Six neutrons in the 0i13/2 shell with a Gaussian force: bounds on the lowest I = 12 level

Six neutrons occupy one j = 13/2 orbit, a finite basis of 14 states, as in the simplest model of ¹⁸⁸Pb on a ¹⁸²Pb core. In MeV,
H = −2 n₀ − 1.84 n₂ − 1.55 n₄ − 1.27 n₆ − 1.09 n₈ − 1.06 n₁₀ − 1.3 n₁₂,
where n_J counts the pairs of angular momentum J = 0, 2, …, 12. The pair energies come, scaled and rounded, from an attraction ∝ exp(−r²/μ²) that is the same in all partial waves, with μ = 2 in units of the oscillator length. Bound E, the lowest of the eleven levels with total spin I = 12.

Bounds are rounded outwards (lower ones down, upper ones up), and the certificate's collected terms down. Gaps and percentages come from the printed numbers.

⟨H⟩ depends only on the mean n_J ≥ 0, so minimizing it under any conditions that every state obeys bounds E from below. There are 6·5/2 = 15 pairs, so E ≥ 15·(−2) = −30. Written as a sum over pairs, I² fixes X = 6 n₂ + 20 n₄ + 42 n₆ + 72 n₈ + 110 n₁₀ + 156 n₁₂ at I(I + 1) + 6·4·j(j + 1) = 156 + 1170 = 1326. These sum rules give −24.050, at n₀ = 13/2 and n₁₂ = 17/2.

The square of the rank-k multipole operator (k = 2, …, 13) can't be negative. Recoupled into pairs, it is G_k = 6 + 2 Σ R_k(J) n_J ≥ 0, with R_k(J) = −14{13/2 13/2 J; 13/2 13/2 k} (a 6j symbol). With v particles unpaired (the seniority), the quasi-spin Casimir gives n₀ = (6 − v)(10 − v)/28. The levels divide into 1 with v = 2, 3 with v = 4 and 7 with v = 6, so n₀ ≤ 8/7.

Of these 13 inequalities the minimum violates seven. Each step imposes the violated one that raises the bound most. Only the closest runners-up are named, and bounds come from the unrounded minima.
1. G₃ = 6 − (48620 n₀ + 31603 n₂ + 2105 n₄ − 19994 n₆ − 16654 n₈ + 10725 n₁₀ + 17303 n₁₂)/24310 is −13.05 there. Imposing G₃ ≥ 0 gives E ≥ −21.361, at n₄ ≈ 7.44, n₆ ≈ 0.0151 and n₁₂ ≈ 7.54. In its place, G₁₃ (which was −7.0) would give −22.212, G₅ (which was −14) would give −22.533 and n₀ ≤ 8/7 would give −23.309.
2. G₄ = 6 + (7956 n₀ + 3519 n₂ − 2263 n₄ − 3006 n₆ + 1494 n₈ + 2349 n₁₀ − 3861 n₁₂)/3978 is −5.6 there. Imposing G₄ ≥ 0 gives E ≥ −21.208, at n₀ ≈ 2.45, n₄ ≈ 0.545, n₆ ≈ 4.89 and n₁₂ ≈ 7.11. In its place, G₆ (which was −3.3) would give −21.324 and G₁₂ (which was −1.2) would give −21.340.
3. G₅ = 6 − (184756 n₀ + 39083 n₂ − 81415 n₄ − 2886 n₆ + 64614 n₈ − 60159 n₁₀ + 73931 n₁₂)/92378 is −4.0 there. Imposing G₅ ≥ 0 gives E ≥ −21.031, at n₂ ≈ 2.66, n₄ ≈ 2.10, n₆ ≈ 1.55, n₈ ≈ 1.82 and n₁₂ ≈ 6.87. In its place, n₀ ≤ 8/7 would give −21.165.
Now all 13 hold. For a certificate, subtract the conditions with rounded multipliers, collect terms, and give all 15 pairs the lowest coefficient:
H ≥ H − 0.2792 G₃ − 0.1167 G₄ − 0.0489 G₅ − 0.004071 (X − 1326)
≥ 2.72934 − 1.57720 n₀ − 1.58402 n₂ − 1.58396 n₄ − 1.58396 n₆ − 1.58401 n₈ − 1.48539 n₁₀ − 1.58395 n₁₂
≥ 2.72934 − 15·1.58402 ≥ −21.031.
Leaving out one group at a time, the linear program falls to −23.309 without the odd-rank G_k and to −21.361 without the even-rank G_k, and can spare seniority.

Trial states in this sector bound E from above. The one of seniority 2, with n_J ≈ 1.14, 0.81, 1.04, 1.77, 2.61, 3.30, 4.33, gives E ≤ −19.603. One of greatest G₂, with n_J ≈ 0.59, 0.81, 2.34, 1.89, 1.84, 2.45, 5.08, gives E ≤ −19.899. The best I = 12 vector in 51 determinants (10 ms), with n_J ≈ 0.67, 0.79, 2.23, 1.90, 1.89, 2.47, 5.06, gives E ≤ −19.904. The best vector's excess of 1.127 MeV over −21.031 comes from the certificate's terms (multiplier times value in the unrounded state), led by 0.2792·1.61 for G₃ (40%), 0.1167·2.58 for G₄ (27%), 0.09863·2.47 for n₁₀ (22%) and 0.0489·2.59 for G₅ (11%).

For O of the form a†a†a† (T1) or a†a†a (T2), the three-body terms of O†O + OO† ≥ 0 cancel, which leaves 34 matrix conditions on the n_J, of size ≤ 7. Step 3 violates 14, above all T2 at rank 7/2. That one implies 9 n₀ + 25 n₂ + 41 n₄ + 19 n₆ + 12 n₈ + 134 n₁₀ − 85 n₁₂ ≥ 0, where step 3 has −380, and this cut alone gives −20.605. With all 34, a minimum (uncertified) has n_J ≈ 1.14, 0.36, 2.48, 1.74, 1.62, 2.35, 5.29.
conditions | E ≥ | gap | time
sum rules | −24.050 | 434% | <1 ms
linear program | −21.031 | 118% | 2 ms
+ T1 | −20.550 | 68% | 20 ms
+ T2 | −20.162 | 27% | 60 ms
Gaps to the upper bound are shares of the 0.956 MeV of binding below −18.948, the mean energy of all states. So −20.162 ≤ E ≤ −19.904 MeV, with the lower bound from the T2 row, whose own certificate isn't printed.

Nearby spins have these numbers of levels, two lower bounds and upper bound.
I | levels | linear program | + T1, T2 | E ≤
8 | 13 | −21.373 | −20.525 | −20.249
9 | 10 | −21.299 | −20.441 | −20.044
10 | 12 | −21.218 | −20.361 | −20.074
11 | 8 | −21.128 | −20.259 | −19.878
12 | 11 | −21.031 | −20.162 | −19.904
13 | 7 | −20.925 | −20.043 | −19.608
14 | 8 | −20.811 | −19.921 | −19.703
15 | 5 | −20.682 | −19.791 | −19.301
A further trial vector, of unrestricted spin, puts the ground state at or below −20.748. Run on all 24 possible spins, listed or not, the linear program leaves I ≤ 14 for it, the least bound among the rest being −20.682 at I = 15. Adding T1 and T2 leaves I = 0 or 2, the least bound among the rest being −20.741 at I = 3.